Necessary and sufficient conditions for the well e^(−√r)/r to bind in two dimensions

In the continuum in two dimensions, H = −∇² − g v(r) (ħ = 1, mass ½), with v(r) = e^(−√r)/r. For angular momenta m = 1, 2, 3, 4, 5, 7 and 15, bound the coupling at which the first bound state appears.

Bounds and their coefficients are rounded outwards (lower bounds down, sufficient couplings up). The table of lower bounds and the errors come from the printed numbers.

With t = ln r and λ = m, a sector binds exactly when some w(t), which stands for the radial function, has ∫(w′² + λ²w²) dt < g∫q w² dt, where q = r²v. Hölder's inequality and the sharp Sobolev inequality on the line then require g^p I(p) ≥ C(2λ)^(2p−1), with I(p) = ∫q^p dt and C = p^p Γ(p)²/((p − 1)^(p−1) Γ(2p)) (Glaser–Martin–Grosse–Thirring). p = 1 is Bargmann's condition.

I(1) = ∫ e^(−√r) dr = 2, so g ≥ λ
I(5/4) = ∫ r^(1/4) e^(−5√r/4) dr = 0.384√5 √π ≈ 1.52192, so g ≥ 1.8426λ^(6/5)
I(3/2) = ∫ √r e^(−3√r/2) dr = 32/27 ≈ 1.18519, so g ≥ 2.2802λ^(4/3)
I(2) = ∫ r e^(−2√r) dr = 3/4 = 0.75, so g ≥ 8λ^(3/2)/3
I(3) = ∫ r²e^(−3√r) dr = 80/243 ≈ 0.329218, so g ≥ 2.7965λ^(5/3)
I(4) = ∫ r³e^(−4√r) dr = 315/2048 ≈ 0.153809, so g ≥ 2.7399λ^(7/4)
I(6) = ∫ r⁵e^(−6√r) dr = 1925/52488 ≈ 0.0366750, so g ≥ 2.5884λ^(11/6)
p → ∞ is Hardy's bound. q peaks at r ≈ 4.00, where dq/dr = (1 − √r/2)e^(−√r) vanishes, and q ≤ 0.54135 gives g ≥ 1.8472λ².

The resulting lower bounds on g are:
m | p = 1 | 5/4 | 3/2 | 2 | 3 | 4 | 6 | ∞
1 | 1.00 | 1.84 | 2.28 | 2.66 | 2.7965 | 2.739 | 2.58 | 1.84
2 | 2.00 | 4.23 | 5.74 | 7.54 | 8.87 | 9.215 | 9.224 | 7.38
3 | 3.00 | 6.88 | 9.86 | 13.8 | 17.4 | 18.73 | 19.397 | 16.6
4 | 4.00 | 9.72 | 14.4 | 21.3 | 28.1 | 30.9 | 32.87 | 29.5
5 | 5.00 | 12.7 | 19.4 | 29.8 | 40.8 | 45.8 | 49.4 | 46.1
7 | 7.00 | 19.0 | 30.5 | 49.3 | 71.6 | 82.5 | 91.7 | 90.5
15 | 15.0 | 47.5 | 84.3 | 154 | 255 | 313 | 370 | 415

Any trial w gives a sufficient coupling, the left side's integral over the right's. Calogero's has a kink at r = R, and the Sobolev optimizers are smooth.
m = 1: min(r/R, R/r) with R = 3.7 gives 2/0.49005, or 4.09. sech²(ln(r/3.4)/2) gives (16/5)/1.13925, or 2.8089.
m = 2: min(r/R, R/r)² with R = 3.9 gives 4/0.26288, or 15.22. sech³(2 ln(r/3.7)/3) gives (256/35)/0.784774, or 9.321.
m = 3: min(r/R, R/r)³ with R = 3.9 gives 6/0.17803, or 33.8. sech⁵(3 ln(r/3.7)/5) gives (1024/77)/0.683001, or 19.471.
m = 4: min(r/R, R/r)⁴ with R = 4 gives 8/0.13430, or 59.6. sech⁸(ln(r/3.8)/2) gives (262144/12155)/0.647569, or 33.3042.
m = 5: min(r/R, R/r)⁵ with R = 4 gives 10/0.10773, or 92.9. sech⁸(5 ln(r/3.8)/8) gives (65536/2431)/0.529272, or 50.935.
m = 7: min(r/R, R/r)⁷ with R = 4 gives 14/0.077138, or 181.5. sech⁸(7 ln(r/3.9)/8) gives (458752/12155)/0.385517, or 97.90.
m = 15: min(r/R, R/r)¹⁵ with R = 4 gives 30/0.036069, or 832. sech⁸(15 ln(r/4)/8) gives (196608/2431)/0.182908, or 443.

A validated node count gives the true thresholds, and relative errors are measured from the middle of its interval. The table has them for the better upper bound and for the best finite p above. Its last columns share out the latter's loss, unless that is negligible, between the two inequalities, in the true state (uncertified).
m | between | upper bound's error | p | its error | Hölder's share | Sobolev's
1 | 2.80539 and 2.80540 | 0.12% | 3 | 0.32% | 75% | 25%
2 | 9.2785 and 9.2786 | 0.46% | 6 | 0.59% | 56% | 44%
3 | 19.4414 and 19.4415 | 0.15% | 6 | 0.23% | 59% | 41%
4 | 33.29741 and 33.29742 | 0.020% | 6 | 1.3% | 54% | 46%
5 | 50.8473 and 50.8474 | 0.17% | 6 | 2.8% | 53% | 47%
7 | 97.030 and 97.031 | 0.90% | 6 | 5.5% | 53% | 47%
15 | 429.5 and 429.6 | 3.1% | 6 | 14% | 53% | 47%